The order of the levels of the attractive Hellmann potential

In the continuum in three dimensions, H = −½∇² + V(r) in atomic units, with V(r) = −(1 + e^(−5r))/r. A level's label starts with its number of radial nodes plus ℓ + 1. In what order do the lowest levels come, and how short a proof does each step have?

Bounds are rounded outwards (lower ones down, upper ones up), and each staircase's heights away from the curve that it bounds, sometimes with an extra margin. Gaps between levels come from the printed numbers.

At a fixed energy ε, w = √r times the radial function obeys w″ = Qw in the variable ln r, with Q = (ℓ + ½)² + 2r²(V − ε). By Sturm's theorem its zeros count the sector's levels below ε, and raising Q can only remove zeros. So a staircase above Q can prove that one level is below ε, and a staircase below Q that the next is above. The table lists consecutive levels from a validated integration, with the running number of states, not counting spin. It then gives the gap to the next level, between the middles of their intervals and relative to the lower one's binding energy, a separating ε, and the fewest steps found for the two staircases, with at most 60 each and round radii.

level | E between | states | gap | ε | steps
1s | −0.6145 and −0.6144 | 1 | 78% | −0.3 | 6 + 4
2s | −0.1375 and −0.1374 | 2 | 8.9% | −0.129 | 56 + 40
2p | −0.1252 and −0.1251 | 5 | 53% | −0.09 | 6 + 8
3s | −0.05912 and −0.05911 | 6 | 5.9% | – | none found
3p | −0.0556245 and −0.0556244 | 9 | 0.12% | – | none found
3d | −0.0555559 and −0.0555558 | 14 | 41% | −0.049 | 9 + 8
4s | −0.03273 and −0.03272 | 15 | 4.4% | – | none found
4p | −0.0312805 and −0.0312804 | 18 | 0.097% | – | none found
4d | −0.0312502 and −0.0312501 | 23 | – | – | –

Three of these pairs of staircases are written out below. On a step of height ±k², let a be k times its length in ln r. Then y = w′/w becomes k(y + k tanh a)/(k + y tanh a) for +k², and k(y − k tan a)/(k + y tan a) for −k². A finite first step starts w at y = k, and the last step adds a zero if it's entered with y < −k. A wall is an infinitely high step, which starts w at zero or ends the count. Each row gives the radius where a step ends, its height (proved in interval arithmetic), a, the new y and the zeros so far. The proof itself uses unrounded a and y.

For 1s < −0.3, Q = 0.25 − 2r + 0.6r² − 2r e^(−5r), and a staircase above Q must give at least one zero:
r | height | a | y | zeros
0.12 | 0.26 | – | 0.5099 | 0
0.33 | −0.11 | 0.3355 | 0.2567 | 0
0.69 | −0.47 | 0.5057 | −0.1018 | 0
2.6 | −0.88 | 1.244 | −4.230 | 0
5.3 | 6.51 | 1.817 | 3.161 | 1
∞ | wall | – | – | 1

For 2s > −0.3, Q = 0.25 − 2r + 0.6r² − 2r e^(−5r), and a staircase below Q must give at most one zero:
r | height | a | y | zeros
0.061 | 0.04 | – | 0.2000 | 0
0.29 | −0.42 | 1.010 | −0.5582 | 0
4.1 | −1.42 | 3.156 | −0.5800 | 1
∞ | 2.13 | – | k ≈ 1.459 | 1

For 2p < −0.09, Q = 2.25 − 2r + 0.18r² − 2r e^(−5r), and a staircase above Q must give at least one zero:
r | height | a | y | zeros
1.25 | 2.26 | – | 1.503 | 0
2.15 | 0.03 | 0.09393 | 0.8382 | 0
3.1 | −1.21 | 0.4025 | 0.2792 | 0
8 | −2.22 | 1.413 | −4.165 | 0
14.5 | 11.1 | 1.981 | 4.706 | 1
∞ | wall | – | – | 1

For 3s > −0.09, Q = 0.25 − 2r + 0.18r² − 2r e^(−5r), and a staircase below Q must give at most two zeros:
r | height | a | y | zeros
0.047 | 0.08 | – | 0.2828 | 0
0.16 | −0.21 | 0.5614 | −0.003848 | 0
0.35 | −0.55 | 0.5805 | −0.4919 | 0
0.69 | −1.09 | 0.7086 | −2.327 | 0
2.5 | −3.63 | 2.453 | −0.3778 | 1
10 | −5.31 | 3.194 | −0.5043 | 2
13 | −1.76 | 0.3481 | −1.143 | 2
∞ | 4.66 | – | k ≈ 2.159 | 2

For 3d < −0.049, Q = 6.25 − 2r + 0.098r² − 2r e^(−5r), and a staircase above Q must give at least one zero:
r | height | a | y | zeros
2.8 | 6.26 | – | 2.502 | 0
4.4 | 1.42 | 0.5386 | 1.519 | 0
5.8 | −0.65 | 0.2227 | 0.9368 | 0
7.4 | −2.05 | 0.3488 | 0.3361 | 0
13 | −3.18 | 1.005 | −1.906 | 0
15.5 | −1.2 | 0.1927 | −3.208 | 0
19.5 | 4.52 | 0.4881 | −7.085 | 0
30 | 34.46 | 2.529 | 6.725 | 1
∞ | wall | – | – | 1

For 4s > −0.049, Q = 0.25 − 2r + 0.098r² − 2r e^(−5r), and a staircase below Q must give at most three zeros:
r | height | a | y | zeros
0.047 | 0.08 | – | 0.2828 | 0
0.15 | −0.19 | 0.5058 | 0.03045 | 0
0.35 | −0.56 | 0.6341 | −0.5047 | 0
0.71 | −1.17 | 0.7651 | −2.796 | 0
2.85 | −4.66 | 3.000 | −2.101 | 1
17.5 | −9.96 | 5.728 | −0.1008 | 3
22.5 | −4.74 | 0.5472 | −1.468 | 3
∞ | 4.86 | – | k ≈ 2.205 | 3